Weighted clusters for the transverse-field Ising ferromagnet on a 1/9-depleted simple cubic lattice, J = (−1, −0.3, −1), h = 2.5

Spins 1/2 with Pauli matrices X, Y, Z sit on an infinite simple cubic lattice with 1/9 of its sites removed. Its 3D cell has eight sites (A1, A2, B1 to B6), and B3(1,0,0) is B3 shifted by (1,0,0) cells. Each cell's 21 bonds form three symmetry classes:
class 1, J₁ = −1: A1–B1, A1–B2, A1–B3(1,0,0), A1–B4, A1–B5(1,0,0), A1–B6, A2–B1, A2–B2(0,1,0), A2–B3(1,1,0), A2–B4(0,1,1), A2–B5(1,1,1), A2–B6 (making sheets)
class 2, J₂ = −0.3: B1–B3, B1–B5(0,1,1), B2–B5, B2–B6(−1,−1,0), B3–B4(0,0,1), B4–B6(−1,0,0) (making hexagons)
class 3, J₃ = −1: B1–B6(−1,0,0), B2–B3, B4–B5 (making dimers)
H = Σ J ZᵢZⱼ − h Σ Xᵢ counts each bond once, with h = 2.5. Bound the ground-state energy per site, e.

Bounds are rounded outwards (lower ones down, upper ones up). Unless stated otherwise, gaps and percentages come from the printed numbers.

Let z₁, z₂, z₃ be the means of ⟨ZZ⟩ over each class and x(A), x(B) those of ⟨X⟩ over each letter's sites. Then e = −1.5 z₁ − 0.225 z₂ − 0.375 z₃ − 0.625 x(A) − 1.875 x(B). A site's X term anticommutes with its half of its bonds, of norm 3 at an A site and 1.8 at a B site. Their squares add, so e ≥ −(1/4)√(2.5² + 3²) − (3/4)√(2.5² + 1.8²) ≥ −3.2868.

Any state bounds e from above. These repeat a unit along the given cell vectors, perhaps with commuting or disjoint gates on top, so that interval arithmetic can evaluate them on the infinite lattice.
optimized unit | repeated by | e ≤
eight unentangled spins | (1,0,0) (0,1,0) (0,0,1) | −2.8653
eight spins with 21 commuting gates exp(−iθSᶻSᶻ), one a bond, in local axes | (1,0,0) (0,1,0) (0,0,1) | −2.8815
one 16-site cluster | (1,0,1) (1,0,−1) (0,1,0) | −2.8770
one 16-site cluster joined by two 4-site, two 3-site and one 2-site gate | (1,0,1) (1,0,−1) (0,1,0) | −2.8821

For Anderson's cluster bound, spread one cell's total couplings, −12 for z₁, −1.8 for z₂, −3 for z₃, −5 for x(A) and −15 for x(B), over the matching terms in a cluster, to make an operator W. Averaged over its symmetry copies, ⟨W⟩ = 8e in the ground state, so e ≥ λ/8 for its lowest eigenvalue λ. The weights can be tuned, and other terms added with weights that cancel over equivalent places, since neither changes that average. These are five of 36 clusters tried with tuned weights, each the best trade-off of bound and simplicity in its size range, except III, picked as a weaker contrast:
I, a class-1 bond with four of its nine neighbours: A1, B1, A2, B6, B3, B6(−1,0,0)
II, B1 with its five neighbours and two further sites: B1, B6(−1,0,0), A1, A2, B6, B3, B5(0,1,1), B1(1,0,0)
III, a hexagon with two of its 14 neighbours: B1, B3, B2, B5, B4, B6(−1,0,0), A1, A1(−1,0,0)
IV, a hexagon with five of its 14 neighbours: B1, B3, B2, B5, B4, B6(−1,0,0), A1(−1,0,0), A1, A2(−1,0,0), A2(−1,−1,0), A2(−1,−1,−1)
V, A1 with its six neighbours and six further sites: A1, B1, B2, B4, B6, B3(1,0,0), B5(1,0,0), B3, B5, B1(1,0,0), B2(1,0,0), B4(1,0,0), B6(−1,0,0)

The table has certified lower bounds on e, with the number of free weights in brackets. The gap is from a row's best bound to the best trial state's energy, relative to that energy's magnitude, 2.8821.
cluster | sites | bonds by class | equal weights | tuned weights | added pair terms | added three-site terms | gap | seconds
I | 6 | 4+1+1 | −3.0768 | −2.9489 (7) | −2.9488 (19) | −2.9488 (53) | 2.3% | 0.3
II | 8 | 4+2+2 | −3.1746 | −2.9293 (6) | −2.9284 (19) | −2.9284 (63) | 1.6% | 2
III | 8 | 6+3+3 | −2.9469 | none free | none free | none free | 2.2% | <0.1
IV | 11 | 9+3+3 | −2.9543 | −2.9083 (5) | −2.9034 (18) | −2.9033 (104) | 0.74% | 43
V | 13 | 6+6+6 | −3.0058 | −2.9014 (1) | −2.9008 (4) | not run | 0.65% | 16
On V, tuned weights close 84% of the gap from −3.0058 and added pair terms 0.49%.

Number the sites of IV from 1 to 11. Each row's terms share its weight evenly.
for | terms | equal weight | mean in a ground state of that W | tuned weight
z₁ | 1–8, 3–8, 5–8 | −4 | 0.597 | −1.8
z₁ | 2–7, 4–7, 6–7 | −4 | 0.660 | −6.9
z₁ | 2–10, 4–11, 6–9 | −4 | 0.546 | −3.3
z₂ | 1–2, 3–4, 5–6 | −1.8 | 0.477 | −1.8
z₃ | 1–6, 2–3, 4–5 | −3 | 0.500 | −3
x(A) | 7 | −1 | 0.462 | −3.1
x(A) | 8 | −1 | 0.514 | −0.7
x(A) | 9, 10, 11 | −3 | 0.780 | −1.2
x(B) | 1, 3, 5 | −7.5 | 0.759 | −4.2
x(B) | 2, 4, 6 | −7.5 | 0.674 | −10.8
Equal weights let x(A) be 0.462 on site 7 but 0.780 on the equivalent site 9. Tuning gives these two terms the weights −3.1 and −0.40, and both means become 0.611 in a mixture of the tuned W's lowest states. With these rounded weights, interval Cholesky factorization proves W ≥ −23.2680, so e ≥ −2.9085. The table's −2.9083 comes from a separate certificate, with the weights tuned to seven decimals.

That optimum still tells apart operators that the lattice makes equivalent. Added terms equalize the sets (a), (b) and (c) in turn, each the best of up to four tried, using six of the 13 further free weights.
set | added terms | mean just before its turn | weight
(a) | Z₁Z₇, Z₃Z₇, Z₅Z₇ | 0.540 | 1.2
(a) | Z₁Z₉, Z₃Z₁₀, Z₅Z₁₁ | 0.565 | 1.6
(a) | Z₂Z₈, Z₄Z₈, Z₆Z₈ | 0.531 | −2.8
(b) | Y₁Y₈, Y₃Y₈, Y₅Y₈ | −0.104 | 0.5
(b) | Y₂Y₇, Y₄Y₇, Y₆Y₇ | −0.130 | −0.9
(b) | Y₆Y₉, Y₂Y₁₀, Y₄Y₁₁ | −0.122 | 0.4
(c) | Y₁Y₇, Y₃Y₇, Y₅Y₇ | −0.023 | 0.3
(c) | Y₁Y₉, Y₃Y₁₀, Y₅Y₁₁ | −0.007 | 0.5
(c) | Y₂Y₈, Y₄Y₈, Y₆Y₈ | −0.035 | −0.8
The ten earlier weights are now 0.1, −8.9, −3.2, −1.8, −3, −3.3, −1.3, −0.4, −0.7, −14.3. With this rounding, W ≥ −23.2331, so e ≥ −2.9042, a gain of 0.0043. With unrounded weights, the three steps bring 42%, 31% and 27% of the gain. The table's −2.9034 comes from a separate certificate, with all 18 free weights tuned to seven decimals.

The best lower bound is the table's entry for V with added pair terms, whose certificate isn't printed. So −2.9008 ≤ e ≤ −2.8821, which is 0.0168 to 0.0355 below the unentangled state's −2.8653. Quantum Monte Carlo on 768 sites at temperature 1/10 gives an uncertified −2.8846 ± 0.0006, 87% of the way from the lower bound to the upper.
uncertified mean | optimum of cluster V | best trial state | difference × coefficient in e
z₁ | 0.5962 | 0.6463 | −0.0752
z₂ | 0.5047 | 0.5510 | −0.0104
z₃ | 0.5250 | 0.5805 | −0.0208
x(A) | 0.5619 | 0.5148 | 0.0294
x(B) | 0.7172 | 0.6663 | 0.0954
The last column adds up to 0.0184, which differs from cluster V's gap of 0.0187 owing to rounding.

Retuning cluster IV, without added terms, at other values of h gives these bounds, beside some of its uncertified means:
h | e ≥ | x(A) | x(B)
1 | −2.2254 | 0.17 | 0.28
1.5 | −2.3831 | 0.28 | 0.41
2 | −2.6075 | 0.42 | 0.56
3 | −3.2902 | 0.79 | 0.84
3.5 | −3.7257 | 0.89 | 0.91
4.5 | −4.6601 | 0.95 | 0.96
Used as a trial state at another h, the original ground state has energy e + (−0.25 x(A) − 0.75 x(B))(h − 2.5), which can't be below that row's bound. Since e ≤ −2.8821, h = 3 gives 0.25 x(A) + 0.75 x(B) ≤ (−3.2902 + 2.8821)/(−0.5) ≤ 0.817 and h = 2 gives 0.25 x(A) + 0.75 x(B) ≥ (−2.6075 + 2.8821)/0.5 ≥ 0.549.